A donor in a flat parabolic dot and a perpendicular magnetic field

The confinement has ω_x = 0.25 and ω_y = 2, and B = 3 lies along z. In effective atomic units and without spin, H = ½(p + A)² + 0.03125x² + 2y² − 1/r, with A = (−(8/3)y, (1/3)x). Enclose E, the lowest level with even parity under (x, y) → (−x, −y), in the 2D continuum.

Bounds, including intermediate ones, are rounded outwards (lower ones down, upper ones up). Gaps and percentages come from the printed numbers.

Expanded, H = H₀ − 1/r with H₀ = ½p² + (25/288)x² + (50/9)y² + (1/3)x p_y − (8/3)y p_x. Its normal modes have Ω⁴ − 13.0625Ω² + 0.25 = 0, or Ω = 0.1384 and 3.612. So its spectrum in the sector starts at E₀ = 1.875.

By the diamagnetic inequality, 0.455(p + A)² − 1/r ≥ −2/0.91. The rest of H is at least 0.363, so E ≥ −1.835. Giving 0.175p² to the attraction puts its level n = 1/2 at −2/0.35. Then H₀ − 0.175p² has Ω⁴ − (5249/576)Ω² + 1.929e-4 = 0, or Ω = 0.004601 and 3.019, so it's at least 1.511. Together, E ≥ −4.204. From above, the trial function e^(−λr) with n, m = 1/2, 0 has ⟨H⟩ = 0.5λ² − 2λ + (1625/384)/λ², and λ = 2.5 gives E ≤ −1.197.

To prove E ≥ ε, show that H − ε has no negative eigenvalue. For a share t of the kinetic energy, write H − ε = [t(p² + λ²)/2 − 1/r] + W. The bracket is diagonal in the Sturmians, which are Coulomb functions with the common exponent λ and ⟨1/r⟩ = 1. Its entries are tλn − 1, with n = radial nodes + |m| + ½, so only the first few are negative. If W ≥ 0, then W ≥ WP(PWP)⁻¹PW for any projector P (Aronszajn), and with P on a few Sturmians that leaves a finite matrix. For one function φ, with w = ⟨s, Wφ⟩ on each Sturmian s, the determinant changes sign, so that one negative eigenvalue is lifted, if ⟨φ, Wφ⟩ + Σw²/(tλn − 1) < 0. Sturmians left out of a table have w = 0.

Take t = 0.314, λ = 4.5 and ε = −1.65. Then H₀ − 0.157p² has Ω⁴ − (5483/576)Ω² + 0.004082 = 0, or Ω = 0.020708 and 3.0852, so it's at least 1.5529. That is at least ε + tλ²/2 = 1.52925, so W ≥ 0. For the single Sturmian φ with n, m = 1/2, 0,
  Wφ = [1.5435/r − 8.475 + (25/288)x² + (50/9)y² + (1/3)x p_y − (8/3)y p_x]φ.
The table has each operator's element between s and φ at λ = 1. By scaling, w is their sum with the weights −8.475/4.5 ≈ −1.8833, (25/288)/4.5³ ≈ 9.5260e-4, (50/9)/4.5³ ≈ 0.060966, (1/3)/4.5 ≈ 0.074074 and (−8/3)/4.5 ≈ −0.59259, plus 1.5435 for s = φ.
s (n, m) | overlap | x² | y² | x p_y | y p_x | w | tλn − 1 | w²/(tλn − 1)
1/2, 0 | 1/2 | 3/8 | 3/8 | 0 | 0 | 0.6251 | −0.2935 | −1.331
3/2, 0 | −1/2 | −9/8 | −9/8 | 0 | 0 | 0.8720 | 1.1195 | 0.6792
5/2, 0 | 0 | 9/8 | 9/8 | 0 | 0 | 0.06966 | 2.5325 | 0.0019
5/2, 2 | 0 | 5√6/16 | −5√6/16 | √6/8 | √6/8 | −0.2047 | 2.5325 | 0.01655
5/2, −2 | 0 | 5√6/16 | −5√6/16 | −√6/8 | −√6/8 | 0.1128 | 2.5325 | 0.0050
7/2, 0 | 0 | −3/8 | −3/8 | 0 | 0 | −0.02322 | 3.9455 | 1.4e-4
7/2, 2 | 0 | −√30/16 | √30/16 | 0 | 0 | 0.02054 | 3.9455 | 1.1e-4
7/2, −2 | 0 | −√30/16 | √30/16 | 0 | 0 | 0.02054 | 3.9455 | 1.1e-4
The last column and ⟨φ, Wφ⟩ = 0.6251 add up to −0.0029 < 0. That lifts the bracket's only negative entry, so E ≥ −1.65.

A mixture φ = Σ c·s does better, at t = 0.35, λ = 4 and ε = −1.48. Then H₀ − 0.175p² has Ω⁴ − (5249/576)Ω² + 1.929e-4 = 0, or Ω = 0.0046009 and 3.0187, so it's at least 1.5116. That covers ε + tλ²/2 = 1.32. With ⟨X⟩ for ⟨s, Xφ⟩ at λ = 4,
  w = ⟨s, Wφ⟩ = 2.6·n·c − 6.52⟨1⟩ + (25/288)⟨x²⟩ + (50/9)⟨y²⟩ + (1/3)⟨x p_y⟩ − (8/3)⟨y p_x⟩.
s (n, m) | c | ⟨1⟩ | ⟨x²⟩ | ⟨y²⟩ | ⟨x p_y⟩ | ⟨y p_x⟩ | w | tλn − 1 | w²/(tλn − 1)
1/2, 0 | 20 | 3.000 | 0.1995 | 0.1755 | 0.07655 | 0.07655 | 7.254 | −0.3 | −175.4
3/2, 0 | −4 | −4.000 | −0.7161 | −0.5964 | −0.1531 | −0.1531 | 7.462 | 1.1 | 50.62
5/2, 0 | 0 | 1.000 | 0.9634 | 0.7241 | 0 | 0 | −2.414 | 2.5 | 2.331
5/2, 2 | 1 | 0.62500 | 0.68349 | −0.27334 | 2.7683 | 1.5183 | −2.160 | 2.5 | 1.866
5/2, −2 | 0 | 0 | 0.4784 | −0.4784 | −2.143 | −2.143 | 2.384 | 2.5 | 2.273
7/2, 0 | 0 | 0 | −0.5884 | −0.3491 | 0.1531 | 0.1531 | −2.348 | 3.9 | 1.414
7/2, 2 | 0 | −0.2795 | −0.6175 | 0.06719 | −0.9642 | −0.4051 | 2.901 | 3.9 | 2.158
7/2, −2 | 0 | 0 | −0.34233 | 0.34233 | 0.68465 | 0.68465 | 0.2746 | 3.9 | 0.019
9/2, 0 | 0 | 0 | 0.1536 | 0.03395 | −0.07655 | −0.07655 | 0.3806 | 5.3 | 0.027
9/2, 2 | 0 | 0 | 0.2330 | 0.08474 | 0 | 0 | 0.4910 | 5.3 | 0.045
9/2, −2 | 0 | 0 | 0.07412 | −0.07412 | 0 | 0 | −0.4053 | 5.3 | 0.031
9/2, 4 | 0 | 0 | 0.1801 | −0.1801 | 0.6404 | 0.6404 | −2.479 | 5.3 | 1.160
11/2, 0 | 0 | 0 | −0.01196 | 0.01196 | 0 | 0 | 0.06541 | 6.7 | 6.4e-4
11/2, 2 | 0 | 0 | −0.03466 | −0.03466 | 0 | 0 | −0.1956 | 6.7 | 0.0057
11/2, 4 | 0 | 0 | −0.06004 | 0.06004 | 0 | 0 | 0.3283 | 6.7 | 0.016
Here Σ cw = 113.1 and the last column sums to −113.4. Their total is negative, so E ≥ −1.48.

Now P takes all Sturmians with n ≤ N. The upper bound is Rayleigh–Ritz's in the same shells, with its own λ, and both are checked in interval arithmetic.
N | functions | λ | t | lower | upper | gap/binding | seconds, given λ
1/2 | 1 | 4.5 | 0.314 | −1.65 | −1.19 | 0.14 | 0.02
3/2 | 2 | 4.5 | 0.3 | −1.482 | −1.27 | 0.064 | 0.01
5/2 | 5 | 4.5 | 0.298 | −1.455 | −1.415 | 0.012 | 0.02
9/2 | 13 | 4.5 | 0.2976 | −1.4419 | −1.4375 | 0.0013 | 0.03
13/2 | 25 | 4.5 | 0.2974 | −1.44045 | −1.43987 | 1.7e-4 | 0.03
19/2 | 50 | 4.5 | 0.2974 | −1.440128 | −1.440084 | 1.3e-5 | 0.04
27/2 | 98 | 5 | 0.2455 | −1.44009832 | −1.44009773 | 1.8e-7 | 0.07
The binding energy obeys 3.31509773 ≤ E₀ − E ≤ 3.31509832, and relative gaps use its lower end. The earlier lower bounds fall short of the best upper one by 12% (diamagnetic inequality), 83% (shared kinetic energy), 6.3% (one-function projection) and 1.2% (mixture).

Perturbation theory from −2 adds 1625/1536 at first order, and −1.236 (|m| = 0) and −0.8758 (|m| = 2) at second order. Its total, −3.05, is below the best lower bound by 49% of the binding energy.

Keeping only the lowest angular momenta, at N = 19/2 and the same λ, with t searched afresh:
max abs(m) | its weight in ψ at N = 27/2 (uncertified) | lower | upper
0 | 0.9826 | −1.473 | −1.28
2 | 0.0167 | −1.4426 | −1.4311
4 | 6.0e-4 | −1.44046 | −1.43935
6 | 3.5e-5 | −1.440169 | −1.440024

The best Ritz function's moments (uncertified), with the first trial's in brackets, are ⟨1/r⟩ ≈ 4.69 (5.00), ⟨x²⟩ ≈ 0.124 (0.120), ⟨y²⟩ ≈ 0.0997 (0.120) and ⟨L_z⟩ ≈ 0.0239 (0).

Other levels, bounded the same way:
sector | level | lower | upper | level − E ≥ | ≤
odd m | 1 | 1.0196 | 1.0197 | 2.4596 | 2.4598

Varying a factor on the confining frequencies:
factor | E₀ | binding at least | at most
0.3 | 1.5375 | 3.1806 | 3.1808
0.7 | 1.694 | 3.2429 | 3.2430
1 | 1.875 | 3.3150 | 3.3151
1.4 | 2.175 | 3.4328 | 3.4329